Barta's bound for the XXZ model on a polyhedron of 8 triangles and 8 quadrilaterals

For 14 spins 1/2, H = Σ (−SᵢˣSⱼˣ − SᵢʸSⱼʸ + SᵢᶻSⱼᶻ) over 28 bonds: the path 1–2–…–14, 1–4, 1–5, 1–6, 2–7, 2–10, 3–10, 3–11, 4–12, 5–13, 6–8, 7–9, 8–13, 9–14, 11–14, 12–14. Bound the lowest energy E with total Sᶻ = 0, and the step from E to the lowest energy with Sᶻ = 1.

Bounds are rounded outwards (lower ones down, upper ones up) unless marked “about”. Errors and the step's range come from the printed bounds.

Every exchange element is −1/2, though the graph has odd loops, so E ≥ min Hψ/ψ for any ψ > 0 on the 3432 configurations with 7 spins down. If a counts antiparallel bonds, ψ = 1 has Hψ/ψ = 7 − a. As a is at most 22 and averages 28×2×7×7/(14×13) = 196/13, −15 ≤ E ≤ −8.076.

Take ψ = tᵃ with t = 1.22. Exchanging an antiparallel bond's spins adds −½t^(the change in a) to the diagonal energy. The worst configuration at each a:
a | configurations | down spins of the worst | Hψ/ψ
22 | 16 | {1,3,5,7,8,10,12} | −4 − ½(1 + 7t⁻² + 13t⁻⁴ + t⁻⁶) ≥ −9.938
20 | 104 | {1,5,7,8,10,11,12} | −3 − ½(2t² + 2 + 12t⁻² + 4t⁻⁴) ≥ −10.423
18 | 568 | {1,2,4,8,9,11,12} | −2 − ½(4t² + 4 + 10t⁻²) ≥ −10.337
16 | 1156 | {4,6,7,8,10,11,12} | −1 − ½(7t² + 6 + 3t⁻²) ≥ −10.218
14 | 960 | {3,4,6,7,8,11,12} | −½(14t²) ≥ −10.419
12 | 464 | {1,3,4,5,6,9,10} | 1 − ½(2t⁶ + 6t² + 4) ≥ −8.763
10 | 136 | {1…5,9,10} | 2 − ½(t⁶ + 5t⁴ + 3t² + 1) ≥ −7.920
8 | 28 | {1…7} | 3 − ½(2t⁶ + 4t⁴ + 2t²) ≥ −6.217
So E ≥ −10.423. Raising t worsens the row a = 14, and lowering it a = 20. Numerically, those values of a hold 7.2% and 21% of the true state's weight.

For comparison, H is half the sum of the stars of 4 bonds around every site, with the minima −(4 + 2)/4, so E ≥ ½(−14×1.5) = −10.5.

The eigenvector certifies −9.57261 ≤ E ≤ −9.57260. Barta's and Rayleigh's bounds, each optimized, with parameters counted after symmetry and errors relative to that upper end:
  tᵃ (1 parameter): −10.422 (8.9%) and −9.492 (0.84%)
  a factor per bond (4 parameters): −10.344 (8.1%) and −9.504 (0.72%)
  + pairs at distance 2 (12 parameters): −9.944 (3.9%) and −9.556 (0.17%)
  + all pairs (14 parameters): −9.936 (3.8%) and −9.559 (0.14%)
Rayleigh's best t is about 1.291, and at its unrounded value Barta's bound is about −11.7.

With 6 spins down, such functions give [−9.64, −9.191]. So by them alone the step lies between −9.64 + 9.559 = −0.081 and −9.191 + 9.936 = 0.745, which doesn't even show its sign. That sector's eigenvector certifies [−9.21105, −9.21104], and the two eigenvectors narrow the difference to [0.36155, 0.36157].